Gap of a frustration-free condensate with 4 modes

N bosons with annihilators a, b, c, d have the Hamiltonian H/N, where H = 2B₁†B₁ + B₂†B₂ + B₃†B₃ and
B₁ = 2ac − b²
B₂ = 4ad − bc
B₃ = 2bd − c²
Bound the least nonzero level Δ as N → ∞.

All bounds are rounded outwards (lower ones down, upper ones up). The percentage width comes from the printed bounds.

H is a sum of positive terms hᵢⱼ, one for each pair of particles. On monomials in the creation operators it acts by differentiation, and is an integer matrix. It conserves n(b) + 2n(c) + 3n(d). Two particles: H = [[8,−8], [−4,4]] on ac,b²; H = [[16,−4], [−4,1]] on ad,bc; H = [[4,−4], [−2,2]] on bd,c²; and H = 0 on any other pair. So a pair term has norm 17.

Upper bounds. A condensate φ on which every B vanishes has zero energy. Move one boson to an eigenvector of the weighted sum of ∇B∇Bᵀ/|φ|². That state is an eigenstate of H/N up to an error of order 1/√N, so each nonzero eigenvalue x is at least Δ. A search for condensates with low x gave these examples. By amplitudes a:b:c:d,
1:0:0:0 has [[0,0,0,0], [0,0,0,0], [0,0,8,0], [0,0,0,16]], x²(x − 8)(x − 16) = 0, so Δ ≤ 8.
0:0:0:1 has [[16,0,0,0], [0,4,0,0], [0,0,0,0], [0,0,0,0]], x²(x − 4)(x − 16) = 0, so Δ ≤ 4.
1:6:18:27 has [[7128,−1404,−252,216], [−1404,1764,−942,288], [−252,−942,670,−228], [216,288,−228,80]]/545, x²(297025x² − 5254890x + 16192724) = 0, so Δ ≤ 3.975.
1:2:2:1 has [[24,−20,4,8], [−20,20,−10,0], [4,−10,14,−12], [8,0,−12,16]]/5, x²(5x² − 74x + 260) = 0, so Δ ≤ (37 − √69)/5 ≤ 5.739.
1:4:8:8 has [[1536,−512,−64,128], [−512,448,−256,96], [−64,−256,280,−144], [128,96,−144,80]]/145, x²(21025x² − 339880x + 1046656) = 0, so Δ ≤ 4.140.

Lower bounds. H² sums products of pair terms that coincide (≥ 0), share one particle (T) or are disjoint (R ≥ 0). If T + tR ≥ κH for n particles and some fixed t, averaging over the n-subsets of N particles gives T + tR(n − 3)/(N − 3) ≥ κH(N − 2)/(n − 2). For large N the left side is at most H², so Δ ≥ κ/(n − 2). For n = 3, κ is the least generalized eigenvalue away from the zero mode. On the classes of connected states on which H acts:
a²c,ab²: H = [[16,−8], [−8,4]], T = [[128,−64], [−64,32]], κ = 8
a²d,abc,b³: H = [[32,−4,0], [−8,9,−24], [0,−4,12]], T = [[512,−96,96], [−192,96,−216], [32,−36,96]], κ² − 24κ + 120 = 0, κ = 12 − 2√6
abd,ac²,b²c: H = [[20,−4,−8], [−2,18,−8], [−4,−8,6]], T = [[144,−64,−40], [−32,192,−80], [−20,−80,50]], 11κ² − 193κ + 800 = 0, κ = 6.715
acd,b²d,bc²: H = [[24,−8,−8], [−4,12,−4], [−4,−4,4]], T = [[272,−160,−56], [−80,96,−8], [−28,−8,18]], 4κ² − 67κ + 208 = 0, κ = (67 − 3√129)/8
ad²,bcd,c³: H = [[32,−4,0], [−8,5,−12], [0,−2,6]], T = [[512,−80,48], [−160,40,−60], [16,−10,24]], κ² − 20κ + 60 = 0, κ = 10 − 2√10
bd²,c²d: H = [[8,−4], [−4,2]], T = [[32,−16], [−16,8]], κ = 4
So Δ ≥ 3.67.
For n = 4, t = 1, κ is the least generalized eigenvalue away from the zero mode. On the classes of connected states on which H acts:
a³c,a²b²: H = [[24,−8], [−12,4]], T + R = [[384,−128], [−192,64]], κ = 16
a³d,a²bc,ab³: H = [[48,−4,0], [−12,17,−24], [0,−8,12]], T + R = [[1536,−192,96], [−576,320,−408], [96,−136,192]], κ² − 48κ + 496 = 0, κ = 24 − 4√5
a²bd,a²c²,ab²c,b⁴: H = [[36,−4,−8,0], [−2,34,−8,0], [−8,−16,14,−48], [0,0,−4,24]], T + R = [[800,−128,−232,384], [−64,896,−272,384], [−232,−544,402,−1248], [32,64,−104,480]], 19κ³ − 1301κ² + 28580κ − 199424 = 0, κ = 14.73
a²cd,ab²d,abc²,b³c: H = [[48,−8,−8,0], [−8,28,−4,−12], [−8,−4,20,−24], [0,−4,−8,15]], T + R = [[1696,−480,−376,288], [−480,544,−8,−216], [−376,−8,434,−504], [96,−72,−168,270]], 44κ³ − 3095κ² + 65542κ − 430704 = 0, κ = 13.80
a²d²,abcd,ac³,b³d,b²c²: H = [[64,−4,0,0,0], [−16,29,−12,−24,−16], [0,−2,30,0,−8], [0,−4,0,24,−4], [0,−4,−12,−6,10]], T + R = [[3072,−304,48,96,64], [−1216,680,−444,−888,−160], [32,−74,696,96,−192], [64,−148,96,480,−48], [64,−40,−288,−72,156]], 29κ⁴ − 3072κ³ + 110308κ² − 1602048κ + 7859136 = 0, κ = 10.47
abd²,ac²d,b²cd,bc³: H = [[40,−4,−8,0], [−4,34,−8,−12], [−8,−8,14,−12], [0,−4,−4,9]], T + R = [[1088,−208,−264,144], [−208,808,−208,−216], [−264,−208,242,−108], [48,−72,−36,90]], 53κ³ − 3193κ² + 58314κ − 297048 = 0, κ = 8.469
acd²,b²d²,bc²d,c⁴: H = [[40,−8,−8,0], [−4,20,−4,0], [−8,−8,8,−24], [0,0,−2,12]], T + R = [[1056,−320,−216,192], [−160,320,−56,96], [−216,−112,138,−336], [16,16,−28,120]], 6κ³ − 305κ² + 4594κ − 20064 = 0, κ = 7.736
ad³,bcd²,c³d: H = [[48,−4,0], [−12,9,−12], [0,−4,6]], T + R = [[1536,−160,48], [−480,112,−108], [48,−36,48]], κ² − 40κ + 248 = 0, κ = 20 − 2√38
bd³,c²d²: H = [[12,−4], [−6,2]], T + R = [[96,−32], [−48,16]], κ = 8
So Δ ≥ 3.83.

Lower bounds on Δ as n grows. Knabe's version uses only the n-particle gap ε and the pair term's norm, and the other columns are κ/(n − 2):
n | largest matrix | gap ε of H ≥ | Knabe (ε − 17)/(n − 2) | t = 0 | t = 1 | t = 100 | seconds
3 | 3 | 9.827 | none | 3.67 | 3.67 | 3.67 | 0.04
4 | 5 | 13.77 | none | 3.71 | 3.83 | 3.83 | 0.06
5 | 6 | 17.74 | 0.246 | 3.73 | 3.877 | 3.889 | 0.09
7 | 10 | 25.7 | 1.74 | 3.77 | 3.907 | 3.918 | 0.1
10 | 18 | 37.56 | 2.57 | 3.79 | 3.928 | 3.936 | 0.2
15 | 36 | 57.37 | 3.10 | 3.80 | 3.940 | 3.945 | 0.4
25 | 91 | 96.97 | 3.47 | 3.80 | 3.949 | 3.951 | 1

So 3.951 ≤ Δ ≤ 3.975, a width of 0.60% of the upper bound. A worst state (uncertified) at n = 25, t = 100 has mean composition <1:4:23:73%, against <1:3:30:67% for the best condensate above.